Which solvable potential comes closest to the exponential well?

In the continuum in three dimensions, H = −∇² + V(r) (ħ = 1, mass ½), with V(r) = −10e^(−r). With n radial nodes, bound the levels (n = 0, ℓ = 0), (n = 0, ℓ = 1) and (n = 1, ℓ = 0) by pointwise comparison with solvable potentials. Errors, in brackets, are relative to the binding energy.

Bounds are rounded outwards (lower ones down, upper ones up). Errors and the gap come from the printed numbers.

Let U be V plus the centrifugal term. If U − W ≥ c everywhere, min–max puts each level above c plus W's level, and U − W ≤ c puts it below. Each c is proved in interval arithmetic, for rounded parameters. Only some of the forms tried are listed. On each side the last is the best, leaving aside any that barely improves on a simpler one. Errors are measured from the middle of the node count's interval.

For n = 0, ℓ = 0, U = −10e^(−r), and a validated node count gives −2.183 < E < −2.182.
- The Coulomb form, W = s(s − 1)/r² − b/r, has the level −b²/(2n + 2s)². With s = 1 and b = 2.68: W = −2.68/r and U − W ≥ −1.151, tightest at r ≈ 0.75. Adding −(2.68/2)² ≈ −1.796 gives E ≥ −2.95 (35%).
- The Pöschl–Teller form, W = α²s(s − 1)/sinh²(αr) − α²b(b + 1) sech²(αr), has the level −α²(b − s − 2n)² if b > s + 2n. With α = 1, s = 0.93 and b = 2.02: W = −0.0651/sinh²(r) − 6.1004 sech²(r) and U − W ≥ −1.133, tightest at r ≈ 0.33 and 1.3. Adding −(1·1.09)² ≈ −1.188 gives E ≥ −2.33 (6.8%).
- From below, the search found no gain from moving s away from 1 in the Coulomb form.
- Kratzer, with s = 1.73 and b = 6.29: W = 1.2629/r² − 6.29/r and U − W ≤ 1.495, tightest at r ≈ 0.56 and 2.4. Adding −(6.29/3.46)² ≈ −3.3048 gives E ≤ −1.80 (18%).
- Pöschl–Teller, with α = 0.81, s = 1 and b = 2.72: W = −6.63868224 sech²(0.81r) and U − W ≤ 0.002, tightest at r ≈ 0.89 and ∞. Adding −(0.81·1.72)² ≈ −1.941 gives E ≤ −1.93 (12%).
- The trigonometric Rosen–Morse form, W = s(s − 1)α²/sin²(αr) − bα cot(αr), has the level −b²/(2n + 2s)² + α²(n + s)² inside a wall at π/α. With α = 0.76, s = 1.39 and b = 3.66: W = 0.31311696/sin²(0.76r) − 2.7816 cot(0.76r) and U − W ≤ −1.33, tightest at r ≈ 0.40 and 1.4. Adding 1.0564² − (3.66/2.78)² ≈ −0.617 gives E ≤ −1.94 (11%).
The gap is 18%. This is how far the two best curves lie from U:
r | 0.26 | 0.55 | 1 | 1.6 | 2.5
probability inside r | 2% | 15% | 49% | 84% | 98%
Pöschl–Teller, below | 0.070 | 0.130 | 0.063 | 0.044 | 0.476
trigonometric Rosen–Morse, above | 0.612 | 0.077 | 0.082 | 0.015 | 0.791

For n = 0, ℓ = 1, U = −10e^(−r) + 2/r², and a validated node count gives −0.3341 < E < −0.3340.
- Pöschl–Teller, with α = 0.68, s = 1.76 and b = 2.58: W = 0.61850624/sinh²(0.68r) − 4.27091136 sech²(0.68r) and U − W ≥ −0.0565, tightest at r ≈ 0.90 and 2.4. Adding −(0.68·0.82)² ≈ −0.3109 gives E ≥ −0.368 (10%).
- Pöschl–Teller, with α = 0.68, s = 2 and b = 2.81: W = 0.9248/sinh²(0.68r) − 4.95050064 sech²(0.68r) and U − W ≤ 0.0408, tightest at r ≈ 1.6 and 6.0. Adding −(0.68·0.81)² ≈ −0.3034 gives E ≤ −0.262 (22%).
- Kratzer, with s = 2.44 and b = 6.81: W = 3.5136/r² − 6.81/r and U − W ≤ 1.6754, tightest at r ≈ 0.67 and 2.1. Adding −(6.81/4.88)² ≈ −1.947397 gives E ≤ −0.271 (19%).
- The Eckart form, W = s(s − 1)α²/sinh²(αr) − bα coth(αr), has the level −b²/(2n + 2s)² − α²(n + s)² if b > 2α(n + s)². With α = 0.39, s = 2.73 and b = 9.63: W = 0.71835309/sinh²(0.39r) − 3.7557 coth(0.39r) and U − W ≤ 3.9458, tightest at r ≈ 0.96 and 2.6. Adding −(9.63/5.46)² − 1.0647² ≈ −4.2444 gives E ≤ −0.298 (11%).

For n = 1, ℓ = 0, U = −10e^(−r), and a validated node count gives −0.06964 < E < −0.06963.
- Pöschl–Teller, with α = 0.68, s = 0.86 and b = 3.24: W = −0.05567296/sinh²(0.68r) − 6.35226624 sech²(0.68r) and U − W ≥ −0.08708, tightest at r ≈ 0.37 and 3.4. Adding −(0.68·0.38)² ≈ −0.06677 gives E ≥ −0.1539 (121%).
- The search found no useful upper bound of this kind.

By these comparisons, the step from (n = 0, ℓ = 0) up to (n = 0, ℓ = 1) is between 1.57 and 2.04.